Anticommutation bounds for the Kitaev model in a field on a pair of butterflies linked at the wing tips

With Pauli matrices X, Y, Z on 8 sites, H is the sum of
−3XᵢXⱼ on i–j = 1–2, 3–7, 4–8, 5–6
−2YᵢYⱼ on i–j = 1–3, 2–4, 5–8, 6–7
−3ZᵢZⱼ on i–j = 1–4, 2–3, 5–7, 6–8
−Zᵢ on every site
Bound its lowest eigenvalue E₀.

Bounds, including those on the stars' eigenvalues, are rounded outwards (lower ones down, upper ones up). Percentages come from the printed bounds.

The 20 terms alone give E₀ ≥ −8×3 − 4×2 − 8×1 = −40. If strings P anticommute in pairs, (Σ cP)² = Σ c². Split H into such groups, and add up their minima:
  −3X₁X₂ − 2Y₂Y₄ − 3Z₁Z₄ ≥ −√22
  −3X₃X₇ − 2Y₁Y₃ − 3Z₂Z₃ ≥ −√22
  −3X₄X₈ − 2Y₅Y₈ − 3Z₆Z₈ ≥ −√22
  −3X₅X₆ − 2Y₆Y₇ − 3Z₅Z₇ ≥ −√22
  the 8 terms left, one by one, ≥ −8
So E₀ ≥ −4×√22 − 8×1 ≥ −26.762.

Halving some terms between two groups does better:
  −1.5X₁X₂ − Y₁Y₃ − Z₁ ≥ −√4.25
  −1.5X₁X₂ − Y₂Y₄ − Z₂ ≥ −√4.25
  −1.5X₃X₇ − Y₁Y₃ − 3Z₂Z₃ ≥ −3.5
  −1.5X₃X₇ − Y₆Y₇ − 3Z₅Z₇ ≥ −3.5
  −1.5X₄X₈ − Y₂Y₄ − 3Z₁Z₄ ≥ −3.5
  −1.5X₄X₈ − Y₅Y₈ − Z₈ ≥ −√4.25
  −1.5X₅X₆ − Y₅Y₈ − 3Z₆Z₈ ≥ −3.5
  −1.5X₅X₆ − Y₆Y₇ − Z₆ ≥ −√4.25
  the 4 terms left, one by one, ≥ −4
So E₀ ≥ −4×√4.25 − 4×3.5 − 4×1 ≥ −26.247.

Or split H into stars, each with the field on a site and half of each of its bonds. Their lowest eigenvalues are at least −3.083 for {1…8}, so E₀ ≥ −24.664.

From above, take a stabilizer state with Z₁ = Z₂ = Z₃ = Z₄ = Z₅ = Z₆ = Z₇ = Z₈ = +1. Then Z₁Z₄ = Z₁·Z₄ = +1, Z₂Z₃ = Z₂·Z₃ = +1, Z₅Z₇ = Z₅·Z₇ = +1 and Z₆Z₈ = Z₆·Z₈ = +1. The other 8 terms average 0, as each anticommutes with one of these (X₁X₂ with Z₁, X₃X₇ with Z₃, X₄X₈ with Z₄, X₅X₆ with Z₅, Y₁Y₃ with Z₁, Y₂Y₄ with Z₂, Y₅Y₈ with Z₅, Y₆Y₇ with Z₆). So E₀ ≤ −4×3 − 8×1 = −20.

Diagonalization certifies −23.18641 ≤ E₀ ≤ −23.18640. Relative to that upper bound, the groups are 13% off, the stars 6.4% and the stabilizer state 14%. A moment bound minimizes ⟨H⟩ requiring only ⟨O†O⟩ ≥ 0, for O in the span of 1 and:
  the 24 single Paulis (32 moments after symmetry): E₀ ≥ −32.001, 38% off
  the 20 terms, knowing only which anticommute (Lovász): E₀ ≥ −24.658, 6.3% off
  the terms, with their true products (48 moments): E₀ ≥ −23.776, 2.5% off
  + all strings on a site or bond (369 moments, 0.2 s): E₀ ≥ −23.224, 0.16% off
  + products of touching terms (467 moments, 0.4 s): E₀ ≥ −23.1942, 0.034% off
  + products of any two terms (959 moments, 4 s): E₀ ≥ −23.18643, <0.001% off

Uncertified means of each type of term:
term | Lovász | last relaxation | a ground state
XX | 0.487 | 0.362 | 0.362
YY | 0.324 | 0.236 | 0.236
ZZ | 0.811 | 0.817 | 0.817
Z | 0.811 | 0.895 | 0.895